Second-order bounds on the spatial extent of triplet HON

HON lies in the yz plane, with z pointing from O to N and H on the +y side. It has O–H = 0.98 Å, O–N = 1.31 Å and ∠HON = 109°. Ĥ is the Coulomb Hamiltonian of 12 electrons (4 more are frozen) in 9 orbitals: 3a′² 4a′² 5a′² 1a″² 6a′² 7a′¹ 2a″¹ of Hartree–Fock (ROHF) in cc-pVDZ, and the 2 virtual combinations closest to the STO-3G space. Its rounded integrals define a finite-basis problem, not the continuum one. Energies are in Eh, with totals counted from E(ROHF) = −129.804 Eh. The spin-averaged Fock levels are 3a′ −1.475 (66% on O), 4a′ −0.970 (50% on N), 5a′ −0.699 (64% on O), 1a″ −0.606 (89% on O), 6a′ −0.591 (53% on N), 7a′ −0.151 (94% on N), 2a″ −0.123 (89% on N), 8a′ 0.490 (55% on H) and 9a′ 0.609 (49% on N). Percentages are uncertified weights of orbitals on atoms and, below, of vectors in excitations i → a of the ROHF determinant (only the largest are listed).

ψ is the lowest of 1722 ³A″ states (in Cs), and A is the spatial extent, Σr² over the 12 active electrons, about the centre of nuclear charge (in a₀²). Operators are projected on these states. Enclose ⟨A⟩ in ψ with a width quadratic in the error of the trial states φ: configuration interaction truncated by excitation rank. A sharp floor under the second level may be used. Bounds are rounded outwards. Widths are taken from the printed bounds; other table entries, intermediate steps and diagnostics use unrounded values.

As exceptions, shares of the width and ratios quoted in the text come from the printed numbers. The bound s on the sine of φ's angle to ψ is rounded up.

The one-electron matrix of A has the rounded eigenvalues 1.21, 2.1, 2.57, 3.12, 4.13, 4.54, 4.58, 6.49, 8.36. Filling the unrounded ones from either end with 7 up spins and 5 down spins gives A₋ = 35.3 ≤ A ≤ A₊ = 61.9. The second ³A″ level (85% 6a′ → 7a′), rounded down, is β = 0.172. A verified Cholesky factorization of Ĥ − β plus a rank-one term proves that only ψ lies below it (this step needs the whole matrix, and is not timed below). Let E and a be the means in φ, r = (Ĥ − E)φ, σ = ‖r‖ and f = (A − a)φ. By Temple and Eckart, the sine of φ's angle to ψ is at most s = σ/√(σ² + (β − E)²).

For x ⊥ φ, subtracting [Ĥ, |x⟩⟨φ| − |φ⟩⟨x|] from A leaves ⟨A⟩ unchanged since ψ is an eigenstate (the hypervirial theorem). In φ, the mean becomes a′ = a − 2⟨r, x⟩ and the spread ρ = ‖f − Kx‖, where K is Ĥ − E projected off φ. Splitting ψ along and across φ then puts ⟨A⟩ between a′ ∓ 2sρ + s²(A∓ − a′ ∓ 2σ‖x‖), and solving Kx ≈ f removes the term linear in s.

CISDTQ has E = −0.0733 and σ = 0.01302, so s = 0.01302/√(0.01302² + 0.2453²) ≈ 0.0531. It has a = 46.3195, ‖f‖ = 3.807 and ⟨r, f⟩ = 0.000403. On f, K has mean 1.0534 and root mean square 1.0866, so the best multiple is x = (1.0534/1.0866²) f = 0.892 f, with ρ = 3.807×√(1 − (1.0534/1.0866)²) ≈ 0.93. With x minimizing ρ among m vectors f, Kf, …:
m | ms | ρ | ‖x‖ | a′ | 2sρ | lower | upper
0 | – | 3.81 | 0 | 46.3195 | 0.404 | 45.88 | 46.77
1 | 6 | 0.933 | 3.40 | 46.3188 | 0.0990 | 46.18 | 46.47
2 | 12 | 0.463 | 3.75 | 46.3197 | 0.0491 | 46.23 | 46.42
4 | 17 | 0.214 | 3.91 | 46.3188 | 0.0227 | 46.26 | 46.39
8 | 25 | 0.0374 | 4.02 | 46.3189 | 0.00397 | 46.283 | 46.368
16 | 37 | 0.00240 | 4.03 | 46.3190 | 0.000255 | 46.287 | 46.364
32 | 60 | 1.47×10⁻⁶ | 4.03 | 46.3190 | 1.56×10⁻⁷ | 46.287 | 46.364

At m = 8 the bounds are 46.3189 − 0.00397 − 0.00281×(11.02 + 0.10) and 46.3189 + 0.00397 + 0.00281×(15.58 + 0.10). The two terms in ρ are then 9.3% of the width, against 91% at m = 0. The last x is 26% 5a′ → 8a′, 24% 4a′ → 8a′ and 20% 5a′ → 9a′, and its largest contributions to a′ − a are −8.9×10⁻⁵ (4a′ 5a′ 1a″ 6a′² → 2a″ 8a′² 9a′²), −7.7×10⁻⁵ (5a′² 1a″ 6a′² → 2a″ 8a′² 9a′²) and 5.6×10⁻⁵ (4a′ 5a′² 1a″ 6a′ → 2a″ 8a′² 9a′²).

Diagonalization gives 46.31900, from which these errors are counted. Each row uses the first m within 15% of its best width (before clipping to A's range), and the last column divides its width by 0.103, the distance from ROHF's 46.216 to the uncertified true 46.319 (A₋ or A₊ marks a bound no better than that):
φ | dimension | σ | s | error of a | of the last a′ | width at m = 0 | m used | lower | upper | relative width
ROHF | 1 | 0.379 | 0.911 | −0.10 | −0.022 | 27 | 2 | A₋ | A₊ | 260
CIS | 32 | 0.372 | 0.903 | −0.077 | −0.029 | 27 | 2 | A₋ | A₊ | 260
CISD | 250 | 0.0925 | 0.357 | −0.00091 | −0.0025 | 9.0 | 4 | 44.6 | 48.6 | 39
CISDT | 824 | 0.0672 | 0.266 | −0.0084 | −0.0011 | 6.0 | 4 | 45.3 | 47.6 | 22
CISDTQ | 1449 | 0.0130 | 0.0531 | 0.00051 | −4.0×10⁻⁵ | 0.89 | 8 | 46.283 | 46.368 | 0.83
CISDTQ5 | 1698 | 0.00145 | 0.00591 | −9.9×10⁻⁶ | −2.9×10⁻⁷ | 0.092 | 16 | 46.31859 | 46.31958 | 0.0096

From CIS to CISDTQ5, s falls 150-fold, the plain width 290-fold and the corrected one 27000-fold. The ROHF value, 46.216102, is first excluded by CISDTQ, and CISDTQ5 proves that correlation in this space raises ⟨A⟩ by 0.10248 to 0.10348 a₀². Of the uncertified shift, 0.103, changes of occupation (chiefly 5a′ −0.020, 1a″ −0.015, 6a′ −0.025, 8a′ +0.027 and 9a′ +0.037) supply 0.041. The other 0.062 is off-diagonal, A_pq times the density matrix, with its largest terms from 5a′–8a′ (2×1.47×0.0169 ≈ 0.050), 1a″–2a″ (2×0.252×0.0591 ≈ 0.030) and 3a′–6a′ (2×1.27×0.0103 ≈ 0.026).

Changing O–N from 1.31 Å, with new orbitals, CISDTQ5 gives:
O–N | ROHF | range | s | m | ρ | a′ | lower | upper
1.10 Å | 40.58 | [30.7, 55.3] | 0.0076 | 16 | 0.0041 | 40.7499 | 40.7492 | 40.7508
1.50 Å | 51.89 | [40.2, 69] | 0.0043 | 16 | 0.0022 | 51.95674 | 51.95651 | 51.95708
1.80 Å | 62.07 | [49.2, 81.8] | 0.0027 | 32 | 3.0×10⁻⁵ | 62.04914 | 62.04905 | 62.04929
2.10 Å | 73.97 | [59.8, 96.6] | 0.0013 | 32 | 0.00015 | 73.864378 | 73.864355 | 73.864415

So ⟨A⟩ rises at each step from 1.10 Å to 2.10 Å.